Pairing of 66 active spin-½ atoms in shells of an isotropic three-dimensional trap: quasi-spin bounds

Above one frozen level, the model keeps five levels at ε = 0, 1, 2, 3, 4 (in model units), with room for Ω = 3, 6, 10, 15, 21 time-reversed pairs. All 66 spin-½ atoms are paired (seniority 0). With p_j pairs in level j, and S₊ = Σ S_j₊ creating a pair in any state,
H = 2 p₂ + 4 p₃ + 6 p₄ + 8 p₅ − G S₊S₋, G = 0.4.
Bound the lowest energy E in this sector.

Bounds are rounded outwards (lower ones down, upper ones up), and the terms that go into them to the safe side. Gaps come from the printed numbers, unless stated otherwise.

The levels are quasi-spins 3/2, 3, 5, 15/2, 21/2, with S_j₊S_j₋ = p_j(Ω_j − p_j + 1). The Fermi sea p = (3, 6, 10, 14, 0) gives E ≤ 136 − 0.4·(3·1 + 6·1 + 10·1 + 14·2) = 117.2. The total quasi-spin is ≤ 55/2, so its Casimir gives S₊S₋ ≤ 33·23 = 759 and E ≥ 136 − 0.4·759 = −167.6. The state φ that attains 759 fills each level to 3/5, and has energy (3/5)·310 − 303.6 ≤ −117.6.

Cauchy–Schwarz. Here the hole ordering S₊S₋ = S₋S₊ + 11 does better. With weights w = 0.06, 0.11, 0.18, 0.27, 0.38 of sum 1, S₋S₊ ≤ Σ S_j₋S_j₊/w_j, so H ≥ Σ f_j(p_j) − 4.4 with convex f_j:
f₁ = −(0.4/0.06)(p + 1)(3 − p), increments −6.7, 6.7, 20.0
f₂ = 2 p − (0.4/0.11)(p + 1)(6 − p), increments −12.5, −5.3, 2.0, 9.3, 16.5, 23.8
f₃ = 4 p − (0.4/0.18)(p + 1)(10 − p), increments −13.8, −9.3, −4.9, −0.4, …, 26.2
f₄ = 6 p − (0.4/0.27)(p + 1)(15 − p), increments −13.3, −10.3, −7.3, −4.4, …, 28.2
f₅ = 8 p − (0.4/0.38)(p + 1)(21 − p), increments −12.0, −9.9, −7.8, −5.7, …, 30.1
The 33 smallest increments end at 11.2 (next: 12.9) and give p = (2, 4, 6, 9, 12), so E ≥ −20 − 28.37 − 38.23 − 34.89 − 27.16 − 4.4 ≥ −153.1.

Pair vibrations (RPA). Close the lowest four levels, with 34 pairs and energy 142. Let b = S_j₋/√Ω_j above and S_j₊/√Ω_j below. Then b†b is at most the number of excitations and [b, b†] ≤ 1, so Bogoliubov's sum of squares for true bosons, if stable, still bounds H from below. Give the bosons the coupling 0.024, and bound the other 0.376 of G by the Casimir. The modes solve
3/z + 6/(z − 2) + 10/(z − 4) + 15/(z − 6) + 21/(8 − z) = 1/0.024.
At z = 6.79 the left side is at most 0.45 + 1.26 + 3.59 + 18.99 + 17.36 < 1/0.024, so this chemical potential is stable, and the roots below that are ≤ 0.07, 2.14, 4.25 and 6.79. Their shifts from the closed levels give the zero-point energy, and the missing pair counts at the chemical potential, so E ≥ 142 − 6.79 − (0.07 − 0) − (2.14 − 2) − (4.25 − 4) − (6.79 − 6) − 0.376·759 ≥ −151.5.

Two-level pieces. Write H as a sum of four pieces, each with one step of the spectrum and a share of G, so that E is at least the sum of their minima. With q pairs above level k, a piece is tridiagonal in q, for two quasi-spins that Perron–Frobenius makes maximal.
k | piece | quasi-spins | q | lowest ≥
1 | 2 q − 0.048 S₊S₋ | 3/2, 26 | 30 to 33 | 25.12
2 | 2 q − 0.092 S₊S₋ | 9/2, 23 | 24 to 33 | −15.99
3 | 2 q − 0.128 S₊S₋ | 19/2, 18 | 14 to 33 | −55.65
4 | 2 q − 0.132 S₊S₋ | 17, 21/2 | 0 to 21 | −76.76
Piece 1 has diagonal (26.736, 29.072, 31.6, 34.32) and off-diagonal −0.048·(√2046, √2688, √1980). Shifted by −25.12, its pivots are 1.62, 1.03, 0.496, 0.00031 > 0.
Summing all four, E ≥ −123.28.

Barta. No off-diagonal element of H is positive, so E is at least the least local energy Hψ/ψ of any ψ > 0. With the amplitude Π x_j^p_j on each placement of the 33 pairs, Hψ/ψ = Σ 2ε_j p_j − G[33 + (Σ p_j/x_j)(Σ (Ω_j − p_j) x_j)]. For x = 1, 0.929, 0.853, 0.782, 0.71, the five lowest of the 3,962 fillings p and the highest are
(0, 0, 0, 12, 21): 240 − 0.4·(33 + 44.9228·19.45) ≥ −122.70
(3, 0, 0, 9, 21): 222 − 0.4·(33 + 44.0865·18.796) ≥ −122.66
(1, 0, 0, 11, 21): 234 − 0.4·(33 + 44.644·19.232) ≥ −122.64
(2, 0, 0, 10, 21): 228 − 0.4·(33 + 44.3652·19.014) ≥ −122.63
(3, 0, 1, 8, 21): 220 − 0.4·(33 + 43.98·18.725) ≥ −122.62
(0, 1, 10, 15, 7): 188 − 0.4·(33 + 41.841·17.585) ≥ −119.51
So E ≥ −122.70.

The projected BCS state (S₁₊ + 0.92 S₂₊ + 0.84 S₃₊ + 0.77 S₄₊ + 0.7 S₅₊)³³|0⟩/33! has a squared norm of about 1.36×10⁸, the t³³ coefficient of (1 + t)³ (1 + 0.8464 t)⁶ (1 + 0.7056 t)¹⁰ (1 + 0.5929 t)¹⁵ (1 + 0.49 t)²¹. It has ⟨p⟩ ≈ 2.14, 4.07, 6.37, 8.92, 11.5 and, from unrounded values, Σ 2ε_j⟨p_j⟩ ≤ 179.1138 and ⟨S₊S₋⟩ ≥ 750.4999, so E ≤ 179.1138 − 0.4·750.4999 ≤ −121.086. Barta's least and greatest local energies Hψ/ψ for a converged ψ > 0 (3,962 components, 0.1 s) give −121.088 ≤ E ≤ −121.087, with ⟨p⟩ ≈ 2.14, 4.07, 6.38, 8.91, 11.5. That upper bound is a gain of 238.287 on the sea, of which this projected state misses 0.00042%.

The column G = 0.4 gives the gap from each lower bound above to −121.087, as a share of that gain. The other two use their own gains, and retuned, unrounded bounds.
method | G = 0.1 | G = 0.4 | G = 1.6 | time
Casimir | 110% | 20% | 4.5% | <1 ms
Cauchy–Schwarz | 16% | 13% | 12% | 0.1 s
bosons | 62% | 13% | 3.0% | 0.1 s
two-level pieces | 14% | 0.92% | 0.054% | 80 ms
Barta | 12% | 0.68% | 0.037% | 90 ms